Ground state of a quantum graph with one independent loop and eight Dirichlet ends

The wires are AB, BC, BD, CF, DE, EF, EG, EH, GI, GJ, IL, JK, KM, MN, BO, CO, DO, FO, IO, JO, KO, MO of length 1. On each, the Hamiltonian is −d²/dx². At an end marked O, ψ = 0. At the vertices A to N, ψ is continuous and its outgoing slopes add up to zero. Bound the lowest level λ₁.

Bounds are rounded outwards (lower ones down, upper ones up), and the tabulated energies are rounded up. Gaps come from the printed bounds.

The total length is 22, and cutting AB, EH, IL or MN would isolate a part from O, so rearrangement onto an interval with one free end gives λ₁ ≥ π²/1936 ≥ 0.00509.

The torsion function w solves −w″ = 1. Its vertex values, named after the vertices, obey Σ(own − neighbour's)/ℓ = Σℓ/2, summed over a vertex's wires, of lengths ℓ:

2A − 2B = 1
−A + 4B − C − D = 2
−2B + 6C − 2F = 3
−2B + 6D − 2E = 3
−D + 4E − F − G − H = 2
−2C − 2E + 6F = 3
−2E + 6G − 2I − 2J = 3
−2E + 2H = 1
−2G + 6I − 2L = 3
−2G + 6J − 2K = 3
−2J + 6K − 2M = 3
−2I + 2L = 1
−2K + 6M − 2N = 3
−2M + 2N = 1

So (A, B, C, D, E, F, G, H, I, J, K, L, M, N) = (1190, 981, 867, 1031, 1485, 993, 1386, 1694, 1111, 935, 792, 1320, 814, 1023)/418.

wire | ℓ | w, with x from the first end | maximum | ∫w | ∫w²
AB | 1 | 595/209 − x²/2 | 2.847 at A | 2.680 | 7.21
BC | 1 | 981/418 + 5x/22 − x²/2 | 2.373 at x = 5/22 | 2.294 | 5.27
BD | 1 | 981/418 + 259x/418 − x²/2 | 2.539 at x = 259/418 | 2.490 | 6.20
CF | 1 | 867/418 + 335x/418 − x²/2 | 2.395 at x = 335/418 | 2.308 | 5.34
DE | 1 | 1031/418 + 663x/418 − x²/2 | 135/38 at E | 3.093 | 9.67
EF | 1 | 135/38 − 283x/418 − x²/2 | 135/38 at E | 3.047 | 9.40
EG | 1 | 135/38 + 5x/19 − x²/2 | 3.587 at x = 5/19 | 3.518 | 12.38
EH | 1 | 135/38 + x − x²/2 | 77/19 at H | 3.886 | 15.12
GI | 1 | 63/19 − 3x/19 − x²/2 | 63/19 at G | 3.070 | 9.46
GJ | 1 | 63/19 − 11x/19 − x²/2 | 63/19 at G | 2.860 | 8.28
IL | 1 | 101/38 + x − x²/2 | 60/19 at L | 2.991 | 8.97
JK | 1 | 85/38 + 3x/19 − x²/2 | 2.249 at x = 3/19 | 2.149 | 4.63
KM | 1 | 36/19 + 21x/38 − x²/2 | 2.047 at x = 21/38 | 2.004 | 4.02
MN | 1 | 37/19 + x − x²/2 | 93/38 at N | 2.281 | 5.22
BO | 1 | 981/418 − 386x/209 − x²/2 | 2.347 at B | 1.257 | 2.04
CO | 1 | 867/418 − 329x/209 − x²/2 | 2.074 at C | 1.120 | 1.62
DO | 1 | 1031/418 − 411x/209 − x²/2 | 2.467 at D | 1.317 | 2.24
FO | 1 | 993/418 − 392x/209 − x²/2 | 2.376 at F | 1.271 | 2.09
IO | 1 | 101/38 − 41x/19 − x²/2 | 101/38 at I | 1.412 | 2.58
JO | 1 | 85/38 − 33x/19 − x²/2 | 85/38 at J | 1.202 | 1.86
KO | 1 | 36/19 − 53x/38 − x²/2 | 36/19 at K | 1.031 | 1.36
MO | 1 | 37/19 − 55x/38 − x²/2 | 37/19 at M | 1.057 | 1.43

For a positive function, the least value of −w″/w is a lower bound (Barta), so λ₁ ≥ 1/max w ≥ 0.2467. As a trial state, w gives λ₁ ≤ ∫w/∫w² ≈ 48.34/126.4, at most 0.3825.

Grounding one more vertex (ψ = 0 there) gives a lowest level of at most λ₂. The new torsion function peaks at 3.827 for A, 3.461 for B, 3.530 for C, 2.873 for D, 51/22 for E, 2.893 for F, 28/11 for G, 2.807 for H, 3.494 for I, 32/9 for J, 3.885 for K, 3.791 for L, 3.986 for M and 4.021 for N. With E grounded it has A = 47/22, B = 18/11, C = 15/11, D = 23/22, F = 21/22, G = 18/11, H = 1/2, I = 20/11, J = 35/22, K = 18/11, L = 51/22, M = 20/11, N = 51/22 and peaks at L and at N, so Barta gives λ₂ ≥ 0.431.

The energy of w is 48.34/126.4 ≈ 0.3824, and its variance is 22/126.4 − 0.3824² ≈ 0.0278. Temple's bound is 0.3824 − 0.0278/(0.431 − 0.3824), which leaves nothing. Each further step solves −v″ = w and replaces w by v. The table gives its energy and variance, and Temple's bound both with λ₂ ≥ 0.431 and with λ₂ ≥ 0.617, which an exact count of levels proves.

step | upper | variance | lower, with 0.431 | with 0.617 | smaller gap/upper | time so far
1 | 0.3825 | 0.0278 | no bound | 0.2639 | 31% | <1 ms
2 | 0.36899 | 0.001362 | 0.3470 | 0.3634 | 1.5% | 3 ms
3 | 0.3664 | 0.000316 | 0.3615 | 0.3651 | 0.35% | 6 ms
4 | 0.36572 | 8.6×10⁻⁵ | 0.36440 | 0.36537 | 0.096% | 9 ms